Ising model on the hexagonal lattice of chains, with J₁, J₂, J₃ and Y

The infinite hexagonal lattice of chains consists of the integer points (x, y, z), with metric R² = 3x² + 3xy + 3y² + 2z². Each site has a spin σ = ±1, and H = Σ J σᵢσⱼ + Σ Y σᵢσⱼσₖσₗ, counting each pair once, with couplings labelled by symmetry class. Y acts on every image of the rectangle (0,0,0), (1,0,0), (0,0,1), (1,0,1) (3 per site).

class | R² | example | pairs per site
1 | 2 | (0,0,0) to (0,0,1) | 1
2 | 3 | (0,0,0) to (1,0,0) | 3
3 | 5 | (0,0,0) to (1,0,1) | 6

Bound the ground-state energy per site, E₀, for (J₁, J₂, J₃, Y) = (3, 2, 1, 1), (3, 1, −1, 1), (−6, 2, 3, −1) and (4, −1, 2, 1).

With spatial averages C = ⟨σᵢσⱼ⟩ and U = ⟨σᵢσⱼσₖσₗ⟩, the energy per site is E = J₁C₁ + 3J₂C₂ + 6J₃C₃ + 3YU. An inequality that holds in every state of a small cluster can be averaged over all the cluster's symmetry images. That makes it a linear constraint on these moments in any configuration, periodic or not. Below, a, b, c, … are the values on a cluster's sites, in order, and brackets give the classes of their pairs. Each step adds a constraint that the last optimum violates, and minimizes E again. The steps were picked from a wider search, with the final certificate known.

For (3, 2, 1, 1), E = 3C₁ + 6C₂ + 6C₃ + 3U. Term by term, E ≥ −18 at the moments (C₁, C₂, C₃, U) = (−1, −1, −1, −1).
On the triangle a (0,0,0), b (0,1,0), c (1,0,1) [ab in class 2; ac, bc in 3], ⟨(a+b+c)²⟩ = 3 + 2C₂ + 4C₃ ≥ 1, as the sum is odd, so L₁ = 1 + C₂ + 2C₃ ≥ 0. It was −2 at the last optimum; now linear programming gives E ≥ −12 at (−1, −1, 0, −1).
On the right triangle a (0,0,0), b (1,0,0), c (0,0,1) [ac in 1; ab in 2; bc in 3], (a+b+c)² ≥ 1 gives L₂ = 1 + C₁ + C₂ + C₃ ≥ 0. It was −1; now E ≥ −9 at (0, −1, 0, −1).
On (0,0,0), (1,0,0), (0,1,0) [all pairs in class 2], (a+b+c)² ≥ 1 gives L₃ = 1 + 3C₂ ≥ 0. It was −2; now E ≥ −8 at (−1/3, −1/3, −1/3, −1).
On the rectangle a (0,0,0), b (1,0,0), c (0,0,1), d (1,0,1) [ac, bd in 1; ab, cd in 2; ad, bc in 3; abcd in U], ⟨(1−a)(1−b)(1−c)(1−d) + (1+a)(1+b)(1+c)(1+d)⟩ = 2 + 4C₁ + 4C₂ + 4C₃ + 2U, so L₄ = 1 + 2C₁ + 2C₂ + 2C₃ + U ≥ 0. It was −2; now E ≥ −5 at (2/3, −1/3, −1/3, −1).
On the sites of L₄, ⟨(1−a)(1+b)(1+c)(1−d) + (1+a)(1−b)(1−c)(1+d)⟩ = 2 − 4C₁ − 4C₂ + 4C₃ + 2U, so L₅ = 1 − 2C₁ − 2C₂ + 2C₃ + U ≥ 0. It was −4/3; now E ≥ −4 at (1/3, −1/3, −1/3, −1/3).
The certificate is E + 4 = L₃ + (9/4)L₄ + (3/4)L₅, in which no term is negative. From above, a search of periodic cells suggests σ = −1 only where 2x − 2y + 3z ≡ 0, 1, 4 mod 6 (6-site cell). Per cell 2 of 6, 12 of 18 and 24 of 36 pairs are antiparallel, which matches the optimum, so E₀ = −4.
Relative to the ordering energy (a uniformly random configuration’s energy minus this one’s), 4, the gap went 350%, 200%, 125%, 100%, 25%, 0, and dropping one constraint reopens it to 50% (L₃), 100% (L₄) or 25% (L₅). For general couplings the multipliers are 3J₃ − 3Y on L₁, (3J₂ + 3Y − J₁ − 3J₃)/3 on L₃, (J₁ + 6Y)/4 on L₄ and (6Y − J₁)/4 on L₅. Varying Y alone, the proof holds for 1/2 ≤ Y ≤ 1.

For (3, 1, −1, 1), E = 3C₁ + 3C₂ − 6C₃ + 3U. With L₁ to L₅, E ≥ −12 at (−1, 0, 1, −1).
On the sites of L₁, (a+b−c)² ≥ 1 gives L₆ = 1 + C₂ − 2C₃ ≥ 0. It was −1; now E ≥ −9 at (−1, 1/3, 2/3, −1).
On the sites of L₄, ⟨(1−a)(1+b)(1−c)(1+d) + (1+a)(1−b)(1+c)(1−d)⟩ = 2 + 4C₁ − 4C₂ − 4C₃ + 2U, so L₇ = 1 + 2C₁ − 2C₂ − 2C₃ + U ≥ 0. It was −4; now E ≥ −6 at (0, −1/3, 1/3, −1).
On the sites of L₄, ⟨(1−a)(1−b)(1+c)(1+d) + (1+a)(1+b)(1−c)(1−d)⟩ = 2 − 4C₁ + 4C₂ − 4C₃ + 2U, so L₈ = 1 − 2C₁ + 2C₂ − 2C₃ + U ≥ 0. It was −4/3; now E ≥ −5 at (−1/3, −1/3, 1/3, −1/3).
The certificate is E + 5 = 2L₃ + (9/4)L₇ + (3/4)L₈. Take σ = −1 only where x − y − z ≡ 0 mod 3 (3-site cell). Per cell 2 of 3, 6 of 9 and 6 of 18 pairs are antiparallel, which matches the optimum, so E₀ = −5.
Relative to the ordering energy, 5, the gap went 140%, 80%, 20%, 0, and dropping one constraint reopens it to 80% (L₇) or 20% (L₈). Dropping just L₃ costs nothing. The simpler choice of σ = −1 only where y + z ≡ 0 mod 2 (2-site cell) has moments (−1, −1/3, 1/3, 1), so the certificate's nonzero term is L₈ = 8/3, and it lies (3/4)·(8/3) = 2 above the lower bound.

For (−6, 2, 3, −1), E = −6C₁ + 6C₂ + 18C₃ − 3U. With L₁ to L₈, E ≥ −17 at (1, −1/3, −1/3, 1).
The certificate is E + 17 = 8L₁ + L₅ + 4(1 − C₁) + 4(1 − U). Take σ = −1 only where y ≡ 0 mod 2 (2-site cell). Per cell 0 of 2, 4 of 6 and 8 of 12 pairs are antiparallel, which matches the optimum, so E₀ = −17.
Relative to the ordering energy, 17, dropping one constraint reopens the gap to 47% (L₁) or 24% (L₅). For general couplings the multipliers are J₂ + 2J₃ on L₁, J₃ − J₂ on L₅, 2J₂ − J₁ − 2J₃ on (1 − C₁) and J₃ − J₂ − 3Y on (1 − U). Varying J₂ alone, the proof holds for 0 ≤ J₂ ≤ 3. Below 0 the structure is beaten by σ = −1 only where z ≡ 0 mod 2 (2-site cell), with moments (−1, 1, −1, 1).

For (4, −1, 2, 1), E = 4C₁ − 3C₂ + 12C₃ + 3U. With L₁ to L₈, E ≥ −16 at (−1, 1, −1, 1).
The certificate is E + 16 = (5/2)L₄ + (1/2)L₅ + 7(1 − C₂) + 6(1 + C₃). Take σ = −1 only where z ≡ 0 mod 2 (2-site cell). Per cell 2 of 2, 0 of 6 and 12 of 12 pairs are antiparallel, which matches the optimum, so E₀ = −16.
Relative to the ordering energy, 16, dropping one constraint reopens the gap to 13% (L₅). Dropping just L₄ costs nothing. As U = 1 + (1/2)L₄ + (1/2)L₅ − 2(1 + C₃), and U ≤ 1 always, any configuration within ε of E₀ has 1 − (1/3)ε ≤ U ≤ 1.

The searches whose results were kept took 1 s.